A bulk donor with Weyl spin–orbit coupling, in a Zeeman field

In effective atomic units, H = ½p² + σ·p − σ_z − 1/r, with Pauli matrices σ. Enclose E, the lowest level with J_z = L_z + σ_z/2 = −1/2, in the 3D continuum.

Bounds are rounded outwards (lower ones down, upper ones up). Gaps and percentages come from the printed numbers.

Without the attraction, H₀ has the lowest band ½p² − √(p_x² + p_y² + (p_z − 1)²). At its minimum the spin lies along the field, and the energy is E₀ = −1²/2 − 1 = −1.5.

Absorbing the coupling into a matrix gauge field costs at most (1 + 1 + 1)/2, so the diamagnetic inequality gives E ≥ −0.5 − 1.5 − 1 = −3. Giving 0.245p² to the attraction puts its lowest level in this sector, n = 1, at −0.5/0.49. Then the band of H₀ − 0.245p² starts at −1²/1.02 − 1 = −101/51. Together, E ≥ −3.0009. From above, the trial function e^(−λr) with nℓ, m, spin = 1s, 0, ↓ has ⟨H⟩ = 0.5λ² − λ + 1, and λ = 1 gives E ≤ 0.5.

To prove E ≥ ε, show that H − ε has no negative eigenvalue. For a share t of the kinetic energy, write H − ε = [t(p² + λ²)/2 − 1/r] + W. The bracket is diagonal in the Sturmians, which are Coulomb functions with the common exponent λ and ⟨1/r⟩ = 1, here times i^ℓ. Its entries are tλn − 1, with n = radial nodes + ℓ + 1, so only the first few are negative. If W ≥ 0, then W ≥ WP(PWP)⁻¹PW for any projector P (Aronszajn), and with P on a few Sturmians that leaves a finite matrix. For one function φ, with w = ⟨s, Wφ⟩ on each Sturmian s, the determinant changes sign, so that one negative eigenvalue is lifted, if ⟨φ, Wφ⟩ + Σw²/(tλn − 1) < 0. Sturmians left out of a table have w = 0.

Take t = 0.34, λ = 1.8 and ε = −2.31. Then the band of H₀ − 0.17p² starts at −1²/1.32 − 1 = −58/33. That is at least ε + tλ²/2 = −1.7592, so W ≥ 0. For the single Sturmian φ with nℓ, m, spin = 1s, 0, ↓,
  Wφ = [1.188/r + 0.69 + σ·p − σ_z]φ.
The table has each operator's element between s and φ at λ = 1. By scaling, w is their sum with the weights 0.69/1.8 ≈ 0.38333, 1 and −1/1.8 ≈ −0.55556, plus 1.188 for s = φ.
s (nℓ, m, spin) | overlap | σ·p | σ_z | w | tλn − 1 | w²/(tλn − 1)
1s, 0, ↓ | 1 | 0 | −1 | 2.127 | −0.388 | −11.66
2s, 0, ↓ | −√2/2 | 0 | √2/2 | −0.6639 | 0.224 | 1.968
2p, 0, ↓ | 0 | −√2/2 | 0 | −0.7071 | 0.224 | 2.232
2p, −1, ↑ | 0 | 1 | 0 | 1.000 | 0.224 | 4.464
The last column and ⟨φ, Wφ⟩ = 2.127 add up to −0.87 < 0. That lifts the bracket's only negative entry, so E ≥ −2.31.

Now P takes all Sturmians with n ≤ N. The upper bound is Rayleigh–Ritz's in the same shells, with its own λ, and both are checked in interval arithmetic.
N | functions | λ | t | lower | upper | gap/binding | seconds, given λ
1 | 1 | 1.7 | 0.36 | −2.31 | 0.5 | 12 | 0.009
2 | 4 | 1.5 | 0.28 | −2.01 | −1.36 | 2.8 | 0.009
3 | 9 | 1.5 | 0.22 | −1.89 | −1.61 | 1.2 | 0.009
5 | 25 | 1.2 | 0.2 | −1.770 | −1.717 | 0.23 | 0.01
7 | 49 | 1.2 | 0.178 | −1.7368 | −1.7309 | 0.025 | 0.02
10 | 100 | 1.2 | 0.175 | −1.732975 | −1.732815 | 6.9e-4 | 0.03
14 | 196 | 1.2 | 0.17 | −1.73288061 | −1.73287930 | 5.6e-6 | 0.04
20 | 400 | 1.2 | 0.17 | −1.73287985670 | −1.73287985588 | 3.5e-9 | 0.2
The binding energy obeys 0.23287985588 ≤ E₀ − E ≤ 0.23287985670, and relative gaps use its lower end. The earlier lower bounds fall short of the best upper one by 544% (diamagnetic inequality), 544% (shared kinetic energy) and 248% (one-function projection).

Perturbation theory from −1/2 adds 1 at first order, and −1.5 (ℓ = 1) at second order. Its total, −1.000, is above the best upper bound by 315% of the binding energy.

Keeping only the lowest angular momenta, at N = 10 and the same λ, with t searched afresh:
max ℓ | its weight in ψ at N = 20 (uncertified) | lower | upper
0 | 0.0496 | −2.31 | 0.5
1 | 0.3444 | −2.01 | −1.39
2 | 0.3366 | −1.87 | −1.635
3 | 0.1745 | −1.800 | −1.702
4 | 0.0663 | −1.758 | −1.7236

The best Ritz function's moments (uncertified), with the first trial's in brackets, are ⟨1/r⟩ ≈ 0.513 (1.00), ⟨r⟩ ≈ 2.63 (1.50), ⟨σ·p⟩ ≈ −1.20 (0) and ⟨σ_z⟩ ≈ 0.876 (−1.00).

Other levels, bounded the same way:
sector | level | lower | upper | level − E ≥ | ≤
J_z = 1/2 | 1 | −2.18354 | −2.18353 | −0.45067 | −0.45065
J_z = 3/2 | 1 | −1.70464 | −1.70463 | 0.02823 | 0.02825
J_z = −3/2 | 1 | −1.60071 | −1.60069 | 0.13216 | 0.13219

Varying a factor on the coupling:
factor | E₀ | binding at least | at most
0.3 | −1.045 | 0.13538 | 0.13539
0.7 | −1.245 | 0.17976 | 0.17977
1 | −1.5 | 0.23287 | 0.23288
1.4 | −1.98 | 0.32457 | 0.32458